Ground state of 10 particles with the Yukawa repulsion exp(−2r)/r on a ring torus

10 identical classical particles lie on the torus (ρ − 3)² + z² = 1 (ρ is the distance from the z axis). Each of the 45 pairs adds v = exp(−2r)/r, with r the straight-line distance. Enclose the lowest energy E₀ over all configurations.

Bounds are rounded outwards (lower ones down, upper ones up). Gaps come from the printed bounds.

The tangent in r² at r = 5.96 gives v ≥ 8.3310×10⁻⁶ − 2.0310×10⁻⁷r² (rounded outwards). All points lie in a ball of squared radius 16, so Σ_pairs r² ≤ 1600, and E₀ ≥ 4×10⁻⁵. A regular 10-gon at ρ = 4 has the distances 2.472, 4.702, 6.472, 7.608, 8. Unrounded, they give v = 0.00288, 1.75×10⁻⁵, 3.69×10⁻⁷, 3.24×10⁻⁸, 1.41×10⁻⁸, so E₀ ≤ 0.0290.

The best of 600 numerical descents (point group D5d), with its particles grouped by place on the meridian, and with distances and energies from the unrounded positions:
particles | ρ | z | azimuths φ (°) | nearest r | Σv within
5 | 3.376 | 0.927 | 0 72 144 216 288 | 2.791 | 0.000452
5 | 3.376 | −0.927 | 36 108 180 252 324 | 2.791 | 0.000452
Pairs between rows add 0.013518. The total, verified and rounded up, gives E₀ ≤ 0.014422.

Let K(x, x′) = Σ_m K_m(s, s′) cos m(φ − φ′), s being the place on the meridian. If each K_m is a positive semidefinite form in a few functions of s, then Σ_ij K, with i = j included, is a sum of squares. Subtracting it and sharing the one-body terms among the pairs gives E₀ ≥ 45 min [v − 2K(x, x′) + W(x) + W(x′)] with W = −K(x, x)/9. With functions adapted to the trial configuration above, a semidefinite program picks K at sampled positions, and the minimum is then bounded rigorously on small cells that cover all positions. Its dual, the relaxed optimum, is a pair distribution that no configuration need have. The table gives its (uncertified) particle count and mean z in zones cut midway between the rows above, omitting zones with under 0.01 and merging neighbours whose means nearly coincide. Gaps are relative to 10a|v′(a)| = 0.0890, with a = 2.79 the median nearest distance.
functions for m = 0, 1, … | relaxed optimum | lower bound | gap | seconds
3 1 1 | 10 at ≈0 | 0.0008 | 15% | 5.2
4 3 1 1 | 10 at −0.01 | 0.0039 | 12% | 5.0
6 3 3 2 2 1 | 5.05 at 0.43, 4.95 at −0.44 | 0.01144 | 3.4% | 6.0
6 5 5 4 3 3 2 1 1 | 5 at 0.88, 5 at −0.88 | 0.014402 | 0.022% | 9.2
8 7 7 7 6 5 5 3 3 2 1 1 | 5 at 0.93, 5 at −0.93 | 0.014407 | 0.017% | 14

A harmonic costs nothing on a thin ring where its own sum vanishes. On the trial's first row of 5, the unrounded angles give Σ_ij cos m(φ − φ′) = 0, 0, 0, 0, 25, 0, 0, 0, 0, 25, 0 for m = 1 to 11. Most of the best kernel's gap of 1.5×10⁻⁵ is lost in passing from sampled positions to whole cells.

In all, 0.014407 ≤ E₀ ≤ 0.014422, a gap of 0.017% against the tangent's 16%.